Partition function of an Ising spin glass on a 2×6 grid with both diagonals

Spins σ = ±1 on sites a to l have H = −ΣJσσ′ over 26 bonds.
J = 1: dk, ef, fk, fl, hi
J = −1: cd, de, di, dj, ek, el, ij, kl
J = 2: ab, ag, ah, bc, bh, ch, ci, cj, ej, jk
J = −2: bg, bi, gh
Bound ln Z at kT = 3.

Bounds are rounded outwards (lower ones down, upper ones up), and the gaps between them come from the printed numbers.

As a trial state, keep only the tree ab, bh, cd, ch, ci, cj, ej, el, fk, gh, jk. Correlations multiply along it, with t₁ = tanh(1/3) = 0.3215 and t₂ = tanh(2/3) = 0.5828, so the other bonds' J⟨σσ⟩ are: ag via bh, −2t₂³; ah via b, 2t₂²; bc via h, 2t₂²; bg via h, 2t₂²; bi via hc, −2t₂³; de via cj, t₁t₂²; di via c, t₁t₂; dj via c, t₁t₂; dk via cj, −t₁t₂²; ef via jk, t₁t₂²; ek via j, −t₂²; fl via kje, −t₁²t₂²; hi via c, t₂²; ij via c, −t₂²; kl via je, t₁t₂². Gibbs–Bogoliubov adds (2t₁t₂ + 5t₂² + 2t₁t₂² − 4t₂³ − t₁²t₂²)/T to 12 ln 2 + 8 ln cosh(2/3) + 3 ln cosh(1/3), so ln Z ≥ 10.629. Retuning the tree's correlations gives 10.936, with bh moving most, to 0.92.

If a random tree contains each bond with probability ρ, then H is the mean of tree models with couplings J/ρ, and convexity bounds ln Z from above. With the three trees
ab, ag, ah, bi, ch, di, dk, ef, ej, el, ij
ah, bg, ci, cj, de, dj, ek, fl, gh, hi, kl
ab, bc, bg, bh, cd, ci, cj, ej, el, fk, jk
equally likely, ln Z ≤ 12 ln 2 + 8 ln cosh(1) + (7/3) ln cosh(2) + (2/3) ln cosh(1/2) ≤ 14.960. Weighting all spanning trees by Π|J| makes ρ = |J| times the effective resistance: it runs from about 0.27 on hi to about 0.55 on cj. The unrounded values give 14.860.

Any n sites can hold Σρ ≤ n − 1, and within that limit the best ρ evens out |J|/ρ. Taking the densest part each time, and then contracting it, gives the bonds among a, b, c, g, h, i, with Σ|J| = 21 for five tree bonds; then cd, cj, de, di, dj, dk, ej, ek, ij, jk, with Σ|J| = 13 for four tree bonds; then ef, el, fk, fl, kl, with Σ|J| = 5 for two tree bonds. So ln Z ≤ 12 ln 2 + 5 ln cosh(7/5) + 4 ln cosh(13/12) + 2 ln cosh(5/6) ≤ 14.769, whatever the signs.

Splitting Z by the relative signs of some spins merges them into one, which feels the sum of their fields. Each line bounds one branch's ln Z with its own best ρ, after any constant ΣJσσ′/T among the merged spins.
c = i: field −2d + 3h + j; 2/3 + 11 ln 2 + 3 ln cosh(4/3) + ln cosh(1) + 4 ln cosh(11/12) + 2 ln cosh(5/6) ≤ 12.961
c = −i: field 4b + h + 3j; −2/3 + 11 ln 2 + 4 ln cosh(17/12) + ln cosh(1) + 3 ln cosh(8/9) + 2 ln cosh(5/6) ≤ 12.197
c = i = k: field −d − e + f + 3h + 3j − l; 2/3 + 10 ln 2 + 3 ln cosh(4/3) + 4 ln cosh(1) + 2 ln cosh(5/6) ≤ 12.0818
c = i = −k: field −3d + e − f + 3h − j + l; 2/3 + 10 ln 2 + 3 ln cosh(4/3) + 4 ln cosh(1) + 2 ln cosh(5/6) ≤ 12.0818
c = −i = k: field 4b + d − e + f + h + 5j − l; −2/3 + 10 ln 2 + ln cosh(5/3) + 4 ln cosh(17/12) + 2 ln cosh(1) + 2 ln cosh(5/6) ≤ 11.8901
c = −i = −k: field 4b − d + e − f + h + j + l; −2/3 + 10 ln 2 + 4 ln cosh(17/12) + 5 ln cosh(4/5) ≤ 10.8413
The table sums Z over these branches and those of further splits, giving each its own retuned tree for the lower bound. The spins are picked greedily for the upper bound, in an untimed search. Gaps are relative to ln Z − 12 ln 2, which by enumeration is 2.974.
spins merged | ln Z ≥ | ln Z ≤ | gap | time
ci | 11.050 | 13.344 | 77% | 0.1 s
cik | 11.120 | 13.218 | 71% | 0.2 s
cike | 11.199 | 12.532 | 45% | 0.3 s
cikef | 11.214 | 12.377 | 39% | 0.6 s
cikefd | 11.222 | 12.306 | 36% | 0.9 s
cikefdj | 11.222 | 12.306 | 36% | 2 s
cikefdjl | 11.222 | 12.306 | 36% | 3 s

Of 20 rings of 3 bonds, 12 are frustrated; of 31 rings of 4 bonds, 16 are frustrated. Enumeration gives the levels −23 (×2), −21 (×10), −19 (×20), −17 (×50), … and ln Z = 11.292. Bethe's choice ρ = 1 gives 11.724. At other temperatures, without branching, ln Z is bounded as follows.
T | tree ≥ | exact | reweighted ≤
12 | 8.45 | 8.54 | 8.81
6 | 8.94 | 9.16 | 10.19
3/2 | 17.12 | 17.36 | 26.84
3/4 | 31.62 | 31.70 | 52.70